How low can the lattice energy of rigid-ion Sc₂S₂Te be, over all crystal structures?

Ions are modelled as classical hard spheres with central point charges: Sc³⁺ of radius 0.75 Å, S²⁻ of radius 1.85 Å and Te²⁻ of radius 2.2 Å. Two ions that don't overlap have the energy Z_i Z_j/r, with r in Å, so the unit is e²/(4πε₀ Å), about 14.4 eV. The radii only define a model, which needn't reproduce a real compound. Bound E₀, the infimum of the Ewald energy per formula unit over all periodic arrangements with the composition Sc₂S₂Te, at any density and with any cell.

Bounds are rounded outwards (lower ones down, upper ones up), and the separate crystals' energies up. Gaps come from the printed bounds, as does the final percentage saved, which is rounded up.

Onsager spreads each charge over its ion's surface. By Newton's theorem no pair energy changes, and the total with the self-energies Z²/(2R) is a nonnegative field energy. So E₀ ≥ −(18/0.75 + 8/1.85 + 4/2.2)/2 ≈ −(24 + 4.3243 + 1.8182)/2 ≥ −15.08. Shells of like sign may overlap, since that only lowers their repulsion. So the cations' shells can grow by δ if the anions' shrink by δ. The best δ solves 18/(0.75 + δ)² = 8/(1.85 − δ)² + 4/(2.2 − δ)², and δ = 0.73 gives E₀ ≥ −(18/1.48 + 8/1.12 + 4/1.47)/2 ≈ −(12.1622 + 7.1429 + 2.7211)/2 ≥ −11.02.

The contact distances are Sc–Sc 1.5, Sc–S 2.6, Sc–Te 2.95, S–S 3.7, S–Te 4.05, Te–Te 4.4, and the radius ratios are 0.41 and 0.34. Each structure type (or its antitype) below has its free parameters tuned within a range and is shrunk until ions touch. Only the nearest shells are listed.
type | S around Sc | Te around Sc | touching, to 0.5% | volume (Å³) | E, at most
La₂O₂S (c/a = 2) | 3 at 2.65, 1 at 3.28 | 3 at 3.59, 3 at 5.73 | S–S, S–Te | 154 | −8.542
The first is P-3m1 with a = 4.459 and c/a = 2, Sc at (1/3, 2/3, 0.281), S at (1/3, 2/3, 0.649), Te at (0, 0, 0). Separate crystals, (2/3) Sc₂S₃ (corundum type, −9.3487 each) + (1/3) Sc₂Te₃ (corundum type, −8.0182 each), give −8.905, which is lower.
The La₂O₂S type lies 2.478 above the better smearing bound. No shells overlap in it, so all of that is field energy.

More generally, replace each pair energy by a smooth h_ij(r) that is no larger beyond contact. If the matrix of Fourier transforms ĥ_ij(k) is positive semidefinite, the sum of h over all pairs and self-pairs is a sum of squares over k, so E₀ ≥ −[2h_ScSc(0) + 2h_SS(0) + h_TeTe(0)]/2. A semidefinite program takes h_ij as a Gaussian-smoothed pair energy plus a polynomial in r² times a Gaussian, and interval arithmetic verifies it. Its dual is the relaxed optimum, a set of neighbour shells (uncertified, and counted only above 0.02 neighbours) that no crystal need have. Gaps are relative to the best lattice energy found.
method | S touching Sc | Te touching Sc | h_ScSc(0), h_SS(0), h_TeTe(0) | lower bound | gap | seconds (per Gaussian width)
ionic radii | – | – | 12.000, 2.162, 1.818 | −15.08 | 69% | –
shifted radii | – | – | 6.081, 3.571, 2.721 | −11.02 | 24% | –
degree 3 | 4.61 | 2.15 | 4.661, 3.600, 2.762 | −9.642 | 8.3% | 0.6
degree 7 | 4.1 | 1.8 | 4.482, 3.523, 2.687 | −9.349 | 5.0% | 1.3
degree 15 | 4.04 | 1.75 | 4.5116, 3.4726, 2.6569 | −9.313 | 4.6% | 2.0
degree 23 | 4.04 | 1.75 | 4.512, 3.472, 2.656 | −9.312 | 4.6% | 3.0
So −9.312 ≤ E₀ ≤ −8.905.

nearest shells | relaxed optimum | La₂O₂S type
Sc around Sc | 12 at 4.43, 2.11 at 5.44 | 6 at 4.46, 3 at 4.68
S around Sc | 4.04 at 2.60, 9.98 at 4.85 | 3 at 2.65, 1 at 3.28
Te around Sc | 1.75 at 2.95, 3.85 at 5.22 | 3 at 3.59, 3 at 5.73
S around S | 8.84 at 3.70, 8.31 at 5.57 | 3 at 3.70, 6 at 4.46
Te around S | 4.84 at 4.05, 1.61 at 5.94 | 3 at 4.05, 3 at 6.03
Te around Te | 0.35 at 4.40, 5.92 at 6.32 | 6 at 4.46, 6 at 7.72
Without the hard cores between like charges, the bound falls to −9.843, and the optimum has S–S pairs at 2.96 and S–Te pairs at 3.41.

So forming Sc₂S₂Te from the separate crystals above can save at most 4.6% of their lattice energy.